A ferromagnet with one antiferromagnetic bond on a sawtooth ring of four triangles

For spins ½, Dᵢⱼ = 1/4 − Sᵢ·Sⱼ projects a pair on its singlet. Up to which K is the polarized state, of energy 0, a ground state?
  (a) H = 4D₁₂ + 3D₁₃ + 3D₁₇ + 4D₁₈ + 4D₂₃ + 4D₃₄ + 3D₃₅ + 4D₄₅ + 4D₅₆ + 3D₅₇ + 4D₆₇ − K·D₇₈
  (b) H = D₁₂ + D₁₃ + D₁₈ + D₂₃ + D₃₄ + D₃₅ + D₄₅ + D₅₆ + D₅₇ + D₆₇ + D₇₈ − K·D₁₇
  (c) H = D₁₂ + D₁₃ + D₁₇ + D₂₃ + D₃₄ + D₃₅ + D₄₅ + D₅₆ + D₅₇ + D₆₇ + D₇₈ − K·D₁₈
  (d) H = 2D₁₂ + 2D₁₃ + 2D₁₇ + D₁₈ + 2D₃₄ + 2D₃₅ + D₄₅ + 2D₅₆ + 2D₅₇ + D₆₇ + 2D₇₈ − K·D₂₃

Bounds are rounded outwards (lower ones down, upper ones up).

(a) By the octopus inequality of Caputo, Liggett and Richthammer, a star of positive couplings obeys Σᵢ JᵢDₖᵢ ≥ Σ JᵢJⱼDᵢⱼ/ΣJ, summed over the pairs of its ends, just as a star of conductances equals a mesh. Remove sites 2, 4, 3, 6, 5 and 1 in turn:
  4D₁₂ + 4D₂₃ ≥ 2D₁₃, making 5D₁₃
  4D₃₄ + 4D₄₅ ≥ 2D₃₅, making 5D₃₅
  5D₁₃ + 5D₃₅ ≥ (5/2)D₁₅
  4D₅₆ + 4D₆₇ ≥ 2D₅₇, making 5D₅₇
  (5/2)D₁₅ + 5D₅₇ ≥ (5/3)D₁₇, making (14/3)D₁₇
  (14/3)D₁₇ + 4D₁₈ ≥ (28/13)D₇₈
So H ≥ (28/13 − K)D₇₈, whatever the number of flipped spins.

One flipped spin with amplitudes cᵢ has 2⟨ψ|Dᵢⱼ|ψ⟩ = (cᵢ − cⱼ)². Take the network's voltages, in reverse order: c₇ = 13, c₈ = 0,
  c₁ = (7c₇ + 6c₈)/13 = 7
  c₅ = (2c₇ + c₁)/3 = 11
  c₆ = (c₅ + c₇)/2 = 12
  c₃ = (c₁ + c₅)/2 = 9
  c₄ = (c₃ + c₅)/2 = 10
  c₂ = (c₁ + c₃)/2 = 8
Then 2⟨ψ|H|ψ⟩ = 4·1² + 3·2² + 3·6² + 4·7² + 4·1² + 4·1² + 3·2² + 4·1² + 4·1² + 3·2² + 4·1² − 13²K = 364 − 169K. The threshold is exactly K = 28/13 ≈ 2.1538.

Subtracting the mean of c leaves this unchanged, and makes the squared norm 728 − 70²/8 = 231/2. At K = 3, then, the ground-state energy is at least 28/13 − 3 = −11/13 ≥ −0.8462 and at most (364 − 507)/(2·(231/2)) = −13/21 ≤ −0.6190. Numerically (uncertified) it is −0.647.

(b) Remove sites 2, 4, 3, 6, 5 and 8 in turn:
  D₁₂ + D₂₃ ≥ (1/2)D₁₃, making (3/2)D₁₃
  D₃₄ + D₄₅ ≥ (1/2)D₃₅, making (3/2)D₃₅
  (3/2)D₁₃ + (3/2)D₃₅ ≥ (3/4)D₁₅
  D₅₆ + D₆₇ ≥ (1/2)D₅₇, making (3/2)D₅₇
  (3/4)D₁₅ + (3/2)D₅₇ ≥ (1/2)D₁₇
  D₁₈ + D₇₈ ≥ (1/2)D₁₇, making D₁₇
So H ≥ (1 − K)D₁₇.

The voltages are c₁ = 6, c₇ = 0,
  c₈ = (c₁ + c₇)/2 = 3
  c₅ = (2c₇ + c₁)/3 = 2
  c₆ = (c₅ + c₇)/2 = 1
  c₃ = (c₁ + c₅)/2 = 4
  c₄ = (c₃ + c₅)/2 = 3
  c₂ = (c₁ + c₃)/2 = 5
Then 2⟨ψ|H|ψ⟩ = 1² + 2² + 3² + 1² + 1² + 2² + 1² + 1² + 2² + 1² + 3² − 6²K = 36 − 36K. The threshold is exactly K = 1.

The squared norm becomes 100 − 24²/8 = 28. At K = 2, then, the ground-state energy is at least 1 − 2 = −1 and at most (36 − 72)/(2·28) = −9/14 ≤ −0.6428. Numerically it is −0.772.

(c) Remove sites 2, 4, 3, 6, 5 and 7 in turn:
  D₁₂ + D₂₃ ≥ (1/2)D₁₃, making (3/2)D₁₃
  D₃₄ + D₄₅ ≥ (1/2)D₃₅, making (3/2)D₃₅
  (3/2)D₁₃ + (3/2)D₃₅ ≥ (3/4)D₁₅
  D₅₆ + D₆₇ ≥ (1/2)D₅₇, making (3/2)D₅₇
  (3/4)D₁₅ + (3/2)D₅₇ ≥ (1/2)D₁₇, making (3/2)D₁₇
  (3/2)D₁₇ + D₇₈ ≥ (3/5)D₁₈
So H ≥ (3/5 − K)D₁₈.

The voltages are c₁ = 15, c₈ = 0,
  c₇ = (3c₁ + 2c₈)/5 = 9
  c₅ = (2c₇ + c₁)/3 = 11
  c₆ = (c₅ + c₇)/2 = 10
  c₃ = (c₁ + c₅)/2 = 13
  c₄ = (c₃ + c₅)/2 = 12
  c₂ = (c₁ + c₃)/2 = 14
Then 2⟨ψ|H|ψ⟩ = 1² + 2² + 6² + 1² + 1² + 2² + 1² + 1² + 2² + 1² + 9² − 15²K = 135 − 225K. The threshold is exactly K = 3/5 = 0.6.

The squared norm becomes 1036 − 84²/8 = 154. At K = 1, then, the ground-state energy is at least 3/5 − 1 = −2/5 = −0.4 and at most (135 − 225)/(2·154) = −45/154 ≤ −0.2922. Numerically it is −0.312.

(d) Remove sites 4, 6, 5, 8, 7 and 1 in turn:
  2D₃₄ + D₄₅ ≥ (2/3)D₃₅, making (8/3)D₃₅
  2D₅₆ + D₆₇ ≥ (2/3)D₅₇, making (8/3)D₅₇
  (8/3)D₃₅ + (8/3)D₅₇ ≥ (4/3)D₃₇
  D₁₈ + 2D₇₈ ≥ (2/3)D₁₇, making (8/3)D₁₇
  (8/3)D₁₇ + (4/3)D₃₇ ≥ (8/9)D₁₃, making (26/9)D₁₃
  2D₁₂ + (26/9)D₁₃ ≥ (13/11)D₂₃
So H ≥ (13/11 − K)D₂₃.

The voltages are c₂ = 22, c₃ = 0,
  c₁ = (9c₂ + 13c₃)/22 = 9
  c₇ = (2c₁ + c₃)/3 = 6
  c₈ = (c₁ + 2c₇)/3 = 7
  c₅ = (c₃ + c₇)/2 = 3
  c₆ = (2c₅ + c₇)/3 = 4
  c₄ = (2c₃ + c₅)/3 = 1
Then 2⟨ψ|H|ψ⟩ = 2·13² + 2·9² + 2·3² + 2² + 2·1² + 2·3² + 2² + 2·1² + 2·3² + 2² + 2·1² − 22²K = 572 − 484K. The threshold is exactly K = 13/11 ≈ 1.1818.

The squared norm becomes 676 − 52²/8 = 338. At K = 2, then, the ground-state energy is at least 13/11 − 2 = −9/11 ≥ −0.8182 and at most (572 − 968)/(2·338) = −99/169 ≤ −0.5857. Numerically it is −0.631.